Two protons and four neutrons in the 0f7/2 shell with pairing and a hexadecapole force: bounds on the lowest I = 2, T = 1 level

Two protons and four neutrons occupy one j = 7/2 orbit, a finite basis of 16 states, as in the simplest model of ⁴⁶Ti on a ⁴⁰Ca core. In MeV,
H = −2 n₀ − 0.37 n₁ + 0.33 n₂ + 0.44 n₃ − 0.11 n₄ − 0.45 n₅ + 0.33 n₆ − 0.07 n₇,
where n_J counts the pairs of angular momentum J = 0, …, 7 (isospin 1 for even J, 0 for odd). The pair energies are those of a hexadecapole–hexadecapole attraction, rounded, with a further 1 MeV of attraction for J = 0. Bound E, the lowest of the 13 levels with total spin I = 2 and isospin T = 1.

Bounds are rounded outwards (lower ones down, upper ones up), and the certificate's collected terms down. Gaps and percentages come from the printed numbers.

⟨H⟩ depends only on the mean n_J ≥ 0, so minimizing it under any conditions that every state obeys bounds E from below. There are 6·5/2 = 15 pairs, so E ≥ 15·(−2) = −30. Written as a sum over pairs, T² fixes Y = n₀ + n₂ + n₄ + n₆ at T(T + 1)/2 + 3·6·4/8 = 10. Likewise I² fixes X = 2 n₁ + 6 n₂ + 12 n₃ + 20 n₄ + 30 n₅ + 42 n₆ + 56 n₇ at I(I + 1) + 6·4·j(j + 1) = 6 + 378 = 384. These sum rules give −14.59, at n₀ = 158/21, n₆ = 52/21 and n₇ = 5.

The square of the rank-k multipole operator (k = 2, …, 7) can't be negative. Recoupled into pairs, it is G_k = 6 + 2 Σ R_k(J) n_J ≥ 0, with R_k(J) = −8(−1)^J{7/2 7/2 J; 7/2 7/2 k} (a 6j symbol). The isovector one (k ≥ 1) is G′_k = 18 + 2 (Σ_(J even) − 3 Σ_(J odd)) R_k(J) n_J ≥ 0. The SO(5) quasi-spin Casimir gives n₀ = [(6 − v)(16 − v)/4 + t(t + 1) − 2]/8 at seniority v and reduced isospin t. State counting allows (v, t) = (2, 1), (4, 2), (4, 1), (4, 0) and (6, 1), with n₀ = 7/4, 5/4, 3/4, 1/2 and 0, so n₀ ≤ 7/4.

Of these 14 inequalities the minimum violates six. Each step imposes the violated one that raises the bound most. Only the closest runners-up are named, and bounds come from the unrounded minima.
1. Imposing n₀ ≤ 7/4 gives E ≥ −5.65, at n₀ = 7/4, n₄ = 33/4, n₅ = 61/26 and n₇ = 69/26. In its place, G₇ (which was −9.1) would give −8.66, G₅ (which was −9.5) would give −8.84 and G₃ (which was −9.5) would give −11.52.
2. G₅ = 6 − (6006 n₀ + 286 n₁ − 3146 n₂ + 78 n₃ + 2678 n₄ − 2178 n₅ + 742 n₆ − 98 n₇)/3003 is −3.07 there. Imposing G₅ ≥ 0 gives E ≥ −5.36, at n₀ = 7/4, n₄ ≈ 5.756, n₅ ≈ 4.456, n₆ = 192/77 and n₇ ≈ 0.5440. In its place, G′₁ (which was −3.2) would give −5.59.
3. G′₅ = 18 − (6006 n₀ − 858 n₁ − 3146 n₂ − 234 n₃ + 2678 n₄ + 6534 n₅ + 742 n₆ + 294 n₇)/3003 is −0.998 there. Imposing G′₅ ≥ 0 gives E ≥ −5.25, at n₀ = 7/4, n₂ ≈ 0.223, n₄ ≈ 5.82, n₅ ≈ 4.10, n₆ ≈ 2.21 and n₇ ≈ 0.904. In its place, G₂ (which was −0.16) would give −5.34.
Now all 14 hold. For a certificate, subtract the conditions with rounded multipliers, collect terms, and give all 15 pairs the lowest coefficient:
H ≥ H − 1.33 (7/4 − n₀) − 0.1961 G₅ − 0.1103 G′₅ − 0.6256 (Y − 10) − 0.01102 (X − 384)
≥ 4.9981 − 0.6828 n₀ − 0.4049 n₁ − 0.6828 n₂ + 0.3042 n₃ − 0.6828 n₄ − 0.6829 n₅ − 0.6828 n₆ − 0.6828 n₇
≥ 4.9981 − 15·0.6829 ≥ −5.25.
Leaving out one group at a time, the linear program falls to −6.52 without seniority, to −5.59 without the odd-rank G_k and to −5.34 without the G′_k, and can spare the even-rank G_k.

Trial states in this sector bound E from above. One of greatest G₂, with n_J ≈ 1.29, 0.86, 3.37, 0.96, 2.10, 0.19, 3.23, 2.98, gives E ≤ −0.82. The best I = 2, T = 1 vector in 153 determinants (20 ms), with n_J ≈ 1.34, 0.61, 1.71, 0.38, 4.25, 2.12, 2.70, 1.89, gives E ≤ −2.83. The best vector's excess of 2.42 MeV over −5.25 comes from the certificate's terms (multiplier times value in the unrounded state), led by 0.1103·8.05 for G′₅ (37%), 1.33·0.411 for (7/4 − n₀) (23%), 0.1961·2.18 for G₅ (18%), 0.9871·0.378 for n₃ (15%) and 0.278·0.611 for n₁ (7%).

For O of the form a†a†a† (T1) or a†a†a (T2), the three-body terms of O†O + OO† ≥ 0 cancel, which leaves 37 matrix conditions on the n_J, of size ≤ 8. Step 3 violates 15, above all T2 at rank 11/2 and isospin 1/2. That one implies −41 n₀ + 69 n₁ + 122 n₂ + 35 n₃ − 46 n₄ + 14 n₅ + 4 n₆ + 54 n₇ ≥ 0, where step 3 has −197, and this cut alone gives −4.63. With all 37, a minimum (uncertified) has n_J ≈ 1.75, 0.58, 0.99, 0.00, 4.26, 3.13, 2.99, 1.29.
conditions | E ≥ | gap | time
sum rules | −14.59 | 354% | <1 ms
linear program | −5.25 | 73% | 1 ms
+ T1 | −5.08 | 68% | 20 ms
+ T2 | −4.37 | 46% | 40 ms
Gaps to the upper bound are shares of the 3.32 MeV of binding below 0.49, the mean energy of all T = 1 states. So −4.37 ≤ E ≤ −2.83 MeV, with the lower bound from the T2 row, whose own certificate isn't printed.

For 6 nucleons and I = 2, each isospin has its own value of Y, and so its own two lower bounds and upper bound:
T | levels | linear program | + T1, T2 | E ≤
0 | 4 | −4.85 | −3.76 | −2.01
1 | 13 | −5.25 | −4.37 | −2.83
2 | 4 | −2.89 | −2.27 | −1.14
3 | 1 | 0.87 | 1.05 | 1.81
The best trial state has T = 1, but these figures don't exclude T = 0 as the lowest.